Ground state of 3 logarithmic charges on the interval (−1, 3) beside 3 fixed charges

3 classical unit charges move on the interval (−1, 3), with the pair energy −ln|x − x′|. Each also has the energy U(x) = −(3/2) ln|x + 1| − 2 ln|x| − 5 ln|x − 3|, from a charge 3/2 fixed at −1, a charge 2 fixed at 0 and a charge 5 fixed at 3. Find the lowest energy E₀, and how many charges lie on each side of 0.

Bounds, including the cost of any other n, are rounded outwards (lower ones down, upper ones up). Gaps come from the printed bounds.

With the order fixed, and the number n of charges left of 0, every term is convex, so the energy lies above its tangent plane and a stationary point is that sector's minimum. Following Stieltjes, let y = Π(x − x_i). The force on x_i from the other mobile charges is y″/(2y′), and must equal U′ = −(3/2)/(x + 1) − 2/x − 5/(x − 3). So (x³ − 2x² − 3x)y″ + (17x² − 7x − 12)y′ vanishes at all 3 zeros of y, and is a multiple of y. The leading power fixes the factor as 57x + λ, with λ still free.

Moving 57xy to the left leaves a tridiagonal eigenvalue problem for λ:
1 ↦ −57x
x ↦ −40x² − 7x − 12
x² ↦ −21x³ − 18x² − 30x
x³ ↦ −33x³ − 54x²
The leading minors of λ minus this matrix, by the three-term recursion, are
λ
λ² + 7λ − 684
λ³ + 25λ² − 1758λ − 12312
λ⁴ + 58λ³ − 2067λ² − 78264λ + 369360

The last has 4 real roots. Each gives a y with a different n, as isolating its zeros in interval arithmetic shows, so every sector is covered. Σx and E use the unrounded zeros.
λ | Σx | zeros | n | E, at least
−70.52 | −1.787 | −0.848, −0.613, −0.326 | 3 | −7.4310
−31.049 | 0.093 | −0.799, −0.485, 1.377 | 2 | −12.2188
4.295 | 1.776 | −0.712, 0.876, 1.612 | 1 | −13.490434
39.274 | 3.442 | 0.55, 1.125, 1.767 | 0 | −11.3638
Each sector attains its E, so −13.490434 ≤ E₀ ≤ −13.490433, with n = 1. Any other n costs at least 1.2 more. For n = 1, y ≈ x³ − 1.776x² − 0.3601x + 1.006.

Cluster bounds, for comparison. Averaging over all subsets of m charges, E is 6/(m(m − 1)) times the mean energy of a subset in the weaker field tU, with t = (m − 1)/2. The same equation gives a subset's minimum. The last column is the gap per pair, relative to the unit coupling.
m | t | best positions | minimum | factor | lower bound | gap
2 | 1/2 | −0.708, 1.367 | −4.92251 | 3 | −14.768 | 43%